How much charge puts NaH¹¹⁺'s 3dδ level at −7.03125?

An electron in ℝ³ has H = −½Δ − λ(11/r_A + 1/r_B) in atomic units, with A and B fixed 0.4 apart. 3dδ is the lowest level with axial angular momentum 2. We enclose the coupling λ at which its energy is −7.03125.

Bounds are rounded outwards (lower ones down, upper ones up), and the denominator ⟨P·WP⟩ is rounded down. Gaps come from the printed bounds.

Put ξ = (r_A+r_B)/0.4, η = (r_B−r_A)/0.4 and ψ = (x+iy)²e^(−0.75ξ)P(ξ,η), with AB along z. Times 2r_Ar_B, the equation becomes LP = λWP, with W = 4.8ξ + 4η ≥ 0.8 and
LP = −(ξ²−1)(P_ξξ − 1.5P_ξ) − 6ξ(P_ξ − 0.75P) − (1−η²)(P_ηη − 0.5625P) + 6ηP_η.
L is symmetric for the weight [(ξ²−1)(1−η²)]²e^(−1.5ξ), under which ξ and η are independent, with ⟨ξ⟩ = 145/39, ⟨ξ²⟩ = 619/39, ⟨η²⟩ = 1/7, ⟨η⁴⟩ = 1/21, ⟨η⁶⟩ = 5/231, ⟨η⁸⟩ = 5/429 and ⟨η¹⁰⟩ = 1/143.

λ is the lowest eigenvalue of this problem, and Temple's bound needs a floor ρ under the second. The values of 1/λ are the eigenvalues of the attraction relative to −½Δ + 7.03125. For one charge Z they are (4/15)Z times 1/3 (once), 1/4, 1/5, …, from hydrogen's levels at m = 2. By Weyl's inequality, the sum's second is at most A's second plus B's first. So 1/λ₂ ≤ (44/15)(1/4) + (4/15)(1/3), and ρ = 45/37 will do. Adding the two top ones already gives λ ≥ 15/16.

L acts as
L(1) = 0.5625 + 4.5ξ − 0.5625η²,
L(η) = 6.5625η + 4.5ξη − 0.5625η³,
L(η²) = −2 + 14.5625η² + 4.5ξη² − 0.5625η⁴,
L(η³) = −6η + 24.5625η³ + 4.5ξη³ − 0.5625η⁵,
so P = 14 + 9η + 3η² + η³ has LP = 1.875 + 63ξ + 53.0625η + 40.5ξη + 35.8125η² + 13.5ξη² + 19.5η³ + 4.5ξη³ − 1.6875η⁴ − 0.5625η⁵ and WP = 67.2ξ + 56η + 43.2ξη + 36η² + 14.4ξη² + 12η³ + 4.8ξη³ + 4η⁴.
Then ⟨P·LP⟩/⟨P·WP⟩ ≈ 3877.445/4101.975, the mean, is between 0.94526 and 0.94527, so λ ≤ 0.94527. The residual f = LP − 0.95WP is
1.875 − 0.84ξ − 0.1375η − 0.54ξη + 1.6125η² − 0.18ξη² + 8.1η³ − 0.06ξη³ − 5.4875η⁴ − 0.5625η⁵.
Averaged over η, f² is about 4.707 − 3.581ξ + 0.7952ξ², and its exact coefficients give ⟨f²⟩ ≤ 4.02. The variance is at most ⟨f²/W⟩/⟨P·WP⟩, and W ≥ 0.8 puts that under 4.02/(0.8×4101.975) ≤ 0.00123. Temple's bound, mean − variance/(ρ − mean), is λ ≥ 0.94526 − 0.00123/(45/37 − 0.94527) ≥ 0.9407.

Goerisch's device recovers what W ≥ 0.8 wastes: for any polynomial w, ⟨f²/W⟩ ≤ 2⟨fw⟩ − ⟨Ww²⟩ + ⟨(f−Ww)²⟩/0.8. From 5.03 at w = 0, the best w of degrees (0,1) in ξ and η gives 1.44 (λ ≥ 0.94396), (1,2) gives 0.793 (λ ≥ 0.94454), (1,4) gives 0.346 (λ ≥ 0.94494), (2,6) gives 0.230 (λ ≥ 0.94505) and (4,8) gives 0.191 (λ ≥ 0.94508).

At w = 0, dropping any term but the 14 from 14 + 9η + 3η² + η³ leaves [0.331, 0.964] without 9η, [0.872, 0.947] without 3η² and [0.9396, 0.9453] without η³.

Lehmann's method maximizes Temple's bound over all P of given degrees in ξ and η, still with ρ = 45/37. The small w has the same degrees as P, and the large w, which the gap refers to, one more in ξ and two more in η. Each row raises whichever degree turns out to help more.
degrees | λ ≥ (small w) | λ ≥ (large w) | λ ≤ | gap/λ | time
(0,0) | 0.370 | 0.912 | 0.965 | 5.6% | 2 ms
(0,1) | 0.9129 | 0.9424 | 0.9461 | 0.39% | 3 ms
(0,2) | 0.94330 | 0.94498 | 0.94527 | 0.031% | 4 ms
(1,2) | 0.94470 | 0.94511 | 0.94525 | 0.015% | 10 ms
(1,3) | 0.945106 | 0.945191 | 0.945227 | 0.0038% | 20 ms
(2,3) | 0.945185 | 0.945213 | 0.945225 | 0.0013% | 40 ms
(3,3) | 0.9452037 | 0.9452198 | 0.9452241 | 0.00045% | 70 ms
(4,3) | 0.9452088 | 0.9452217 | 0.9452241 | 0.00025% | 0.1 s
(4,4) | 0.94522136 | 0.94522289 | 0.94522388 | 0.00010% | 0.2 s

By scaling, charges 11 and 1 at the distance 0.4λ have the energy (−7.03125)/λ². By the virial theorem, distance times energy falls as they part, so NaH¹¹⁺ at 0.4 has 3dδ below (−7.03125)/0.945224 ≤ −7.438.